Completing the square for a quartic-plus-octic potential in five dimensions

(a) A particle in five dimensions has H = −∇² + V with V = r⁸/4 − r⁴/2 (ħ²/2m = 1). E₀ is its lowest energy with angular momentum ℓ = 3. Bound E₀ from below by factorizing H, and from above by a trial state.
(b) As in (a), with V = r⁸/4 − 2r⁴.
(c) As in (a), with V = r⁸/4 − 4r⁴.

Bounds are rounded outwards (lower ones down, upper ones up). Gaps, and the percentages by which bounds miss, come from the rounded numbers as printed.

(a) Writing ψ = r³Yf(r), with Y a spherical harmonic, makes f a radial function in 11 dimensions, with ∇²f = f″ + 10f′/r and weight r¹⁰.

For real W(r), integrating ‖f′ + Wf‖² by parts gives H = A†A + U, with A = d/dr + W and U = V + div W − W², where div W = W′ + 10W/r (it is enough to treat f that vanish near r = 0). As A†A ≥ 0, E₀ ≥ inf U, and a number lies under U if the difference can be written with no negative term.

With W = ar, U = r⁸/4 − r⁴/2 − a²r² + 11a, and inf U is largest near a = 2.64. For W = 3r,
  div W = 33 and W² = 9r²
  U = r⁸/4 − r⁴/2 − 9r² + 33
  U − 133/8 = r⁸/4 − r⁴/2 − 9r² + 131/8 = (1/4)(r⁴ − 5)² + 2(r² − 9/4)² ≥ 0
so E₀ ≥ 133/8 > 16.62.

Upper bound. The mean energy of any trial state is at least E₀. Take f = φ = r⁴ e^(−5r²/2), so that f′/φ = 4/r − 5r. Averaging over the normalized φ², ⟨rⁿ⁺²⟩/⟨rⁿ⟩ = (n + 19)/10, so ⟨1/r²⟩ = 10/17, ⟨r²⟩ = 19/10, ⟨r⁴⟩ = 399/100 and ⟨r⁸⟩ = 9177/400. Then
  kinetic = ⟨25r² − 40 + 16/r²⟩ = 95/2 − 40 + 160/17 = 575/34
  potential = ⟨r⁸/4 − r⁴/2⟩ = 9177/1600 − 399/200 = 1197/320
and E₀ ≤ 575/34 + 1197/320 = 112349/5440 < 20.66.

So 16.62 ≤ E₀ ≤ 20.66, a gap of 20% of the height above the bottom of the well (20.6). Numerically (uncertified) E₀ ≈ 20.316. On the same scale the lower bound misses it by 18%, and the upper by 1.7%. In the numerical state, ⟨A†A⟩ makes up 15% of E₀ − 133/8 and ⟨U − 133/8⟩ the other 85%.

(b) With W = ar, U = r⁸/4 − 2r⁴ − a²r² + 11a, and inf U is largest near a = 2.24. For W = 2r,
  div W = 22 and W² = 4r²
  U = r⁸/4 − 2r⁴ − 4r² + 22
  U − 73/8 = r⁸/4 − 2r⁴ − 4r² + 103/8 = (r² − 7/3)²(r⁴/4 + 7r²/6 + 1/12) + 2(r² − 269/108)² + 10/729 ≥ 0
so E₀ ≥ 73/8 > 9.12.

Upper bound. Take f = φ = r⁵ e^(−5r²/2), so that f′/φ = 5/r − 5r. Averaging over the normalized φ², ⟨rⁿ⁺²⟩/⟨rⁿ⟩ = (n + 21)/10, so ⟨1/r²⟩ = 10/19, ⟨r²⟩ = 21/10, ⟨r⁴⟩ = 483/100 and ⟨r⁸⟩ = 13041/400. Then
  kinetic = ⟨25r² − 50 + 25/r²⟩ = 105/2 − 50 + 250/19 = 595/38
  potential = ⟨r⁸/4 − 2r⁴⟩ = 13041/1600 − 483/50 = −483/320
and E₀ ≤ 595/38 − 483/320 = 86023/6080 < 14.15.

So 9.12 ≤ E₀ ≤ 14.15, a gap of 28% of the height above the bottom of the well (17.8). Numerically (uncertified) E₀ ≈ 13.763. On the same scale the lower bound misses it by 26%, and the upper by 2.2%. In the numerical state, ⟨A†A⟩ makes up 35% of E₀ − 73/8 and ⟨U − 73/8⟩ the other 65%.

(c) With W = ar⁴, U = (1/4 − a²)r⁸ − 4r⁴ + 14ar³, and inf U is largest near a = 0.378. For W = 2r⁴/5,
  div W = 28r³/5 and W² = 4r⁸/25
  U = 9r⁸/100 − 4r⁴ + 28r³/5
  U = r⁴(r − 5/3)²(9r²/100 + 3r/10 + 3/4) + (5/3)r³(r − 73/40)² + 47r³/960 ≥ 0
so E₀ ≥ 0.

Upper bound. Take f = φ = r⁷ e^(−5r²/2), so that f′/φ = 7/r − 5r. Averaging over the normalized φ², ⟨rⁿ⁺²⟩/⟨rⁿ⟩ = (n + 25)/10, so ⟨1/r²⟩ = 10/23, ⟨r²⟩ = 5/2, ⟨r⁴⟩ = 27/4 and ⟨r⁸⟩ = 24273/400. Then
  kinetic = ⟨25r² − 70 + 49/r²⟩ = 125/2 − 70 + 490/23 = 635/46
  potential = ⟨r⁸/4 − 4r⁴⟩ = 24273/1600 − 27 = −18927/1600
and E₀ ≤ 635/46 − 18927/1600 = 72679/36800 < 1.98.

So 0.00 ≤ E₀ ≤ 1.98, a gap of 11% of the height above the bottom of the well (17.3). Numerically (uncertified) E₀ ≈ 1.265. On the same scale the lower bound misses it by 7.3%, and the upper by 4.1%. In the numerical state, ⟨A†A⟩ makes up 4% of E₀ and ⟨U⟩ the other 96%.